The mixture A₂₀B₂₀ in a one-dimensional trap, with Gaussian forces

20 bosons A of mass 6 and 20 bosons B of mass 1 move in ℝ, each with p²/2m + ½mx² (ħ = ω = 1). A pair at distance r has V = −0.2 exp(−r²) for AA, V = 0.2 exp(−r²) for AB and V = 0 for BB. E is the ground-state energy.

Bounds, including those on the pairs' levels, are rounded outwards (lower ones down, upper ones up). The gap and its percentage come from the printed numbers.

The total mass is 120 + 20 = 140. Post's identity makes H − 1/2 a sum of pair terms ½wp² + ½kr² + V, with k = mm′/140 and w = (m + m′)²/(140mm′). Bazley's projection certifies their levels.
pair | number | k | w | √(wk) | first order | level ≥
AA | 190 | 9/35 | 1/35 | 0.08571 | 0.0429 − 0.1732 | −0.1346
AB | 400 | 3/70 | 7/120 | 0.05000 | 0.0250 + 0.1359 | 0.1145
BB | 190 | 1/140 | 1/35 | 0.01429 | 0.0071 + 0 | 0.0071
So E ≥ 0.5 − 190 × 0.1346 + 400 × 0.1145 + 190 × 0.0071 = 22.0750.

The internal kinetic energy of A₂₀ and B₂₀ can be reshared, since any normalized mix of pᵢ − P/N, pⱼ − P′/N′ and two species' relative momentum is conjugate to r, with P and P′ their total momenta. A share s from N bosons of total mass M gives like pairs w = 4s/M, and n unlike pairs √w = Σ√(s(N − 1)²/Mn) + √((M + M′)²/140MM′n). A gives 0.88 (was 6/7) to AA and 0.12 (was 1/7) to AB; B gives 0.91 (was 6/7) to AB and 0.09 (was 1/7) to BB (0.24 s to optimize).
pair | w, rounded down | √(wk) | first order | level ≥
AA | 0.88 × 1/30 ≥ 0.029333 | 0.08685 | 0.0434 − 0.1729 | −0.1337
AB | [√(0.12 × 361/48000) + √(0.91 × 361/8000) + √(7/48000)]² ≥ 0.059907 | 0.05067 | 0.0253 + 0.1354 | 0.1150
BB | 0.09 × 1/5 ≥ 0.018000 | 0.01134 | 0.0057 + 0 | 0.0056
Now E ≥ 0.5 − 190 × 0.1337 + 400 × 0.1150 + 190 × 0.0056 = 22.1610.

From above take exp(−½Σar²), with a = 0.4 for AA, 0.0029 for AB and 0.016 for BB. A pair has ⟨r²⟩ = (1/2)R and ⟨exp(−r²)⟩ = (1 + R)^(−1/2), where R is its resistance in a network of conductances a. Modes within A have stiffness 20 × 0.4 + 20 × 0.0029 = 8.058 and within B have stiffness 20 × 0.0029 + 20 × 0.016 = 0.378. Energies are rounded up.
pair | R | (1/4)a(1/m + 1/m′) | (1/4)kR | ⟨V⟩ | all such pairs
AA | 2/8.058 ≈ 0.2482 | 0.03334 | 0.01596 | −0.17901 | −24.64490
AB | (19/20)/8.058 + (19/20)/0.378 + 1/1.160 ≈ 3.493 | 0.00085 | 0.03743 | 0.09436 | 53.05600
BB | 2/0.378 ≈ 5.291 | 0.00800 | 0.00945 | 0 | 3.31550
With the centre of mass, E ≤ 32.2266.

So 22.1610 ≤ E ≤ 32.2266. The gap 10.0656 is 14% of the trial state's Σ|⟨V⟩| = 71.8, and resharing gained little. Gaussians of the unrounded widths overshoot the reshared levels by totals of 0.0372 for AA, 8.4310 for AB and 0.8931 for BB, leaving 0.7043 for the trial state's extra kinetic energy and rounding. Repulsion wins, as E is above the free 20.

Changing only AB gives:
V for AB | A's share to AB | Post | reshared | upper
−0.2 exp(−r²) | 0.306 | −75.405 | −74.562 | −74.356
0.1 exp(−r²) | 0.034 | 9.355 | 9.729 | 11.487
0.4 exp(−r²) | 0.239 | 32.435 | 32.905 | 65.682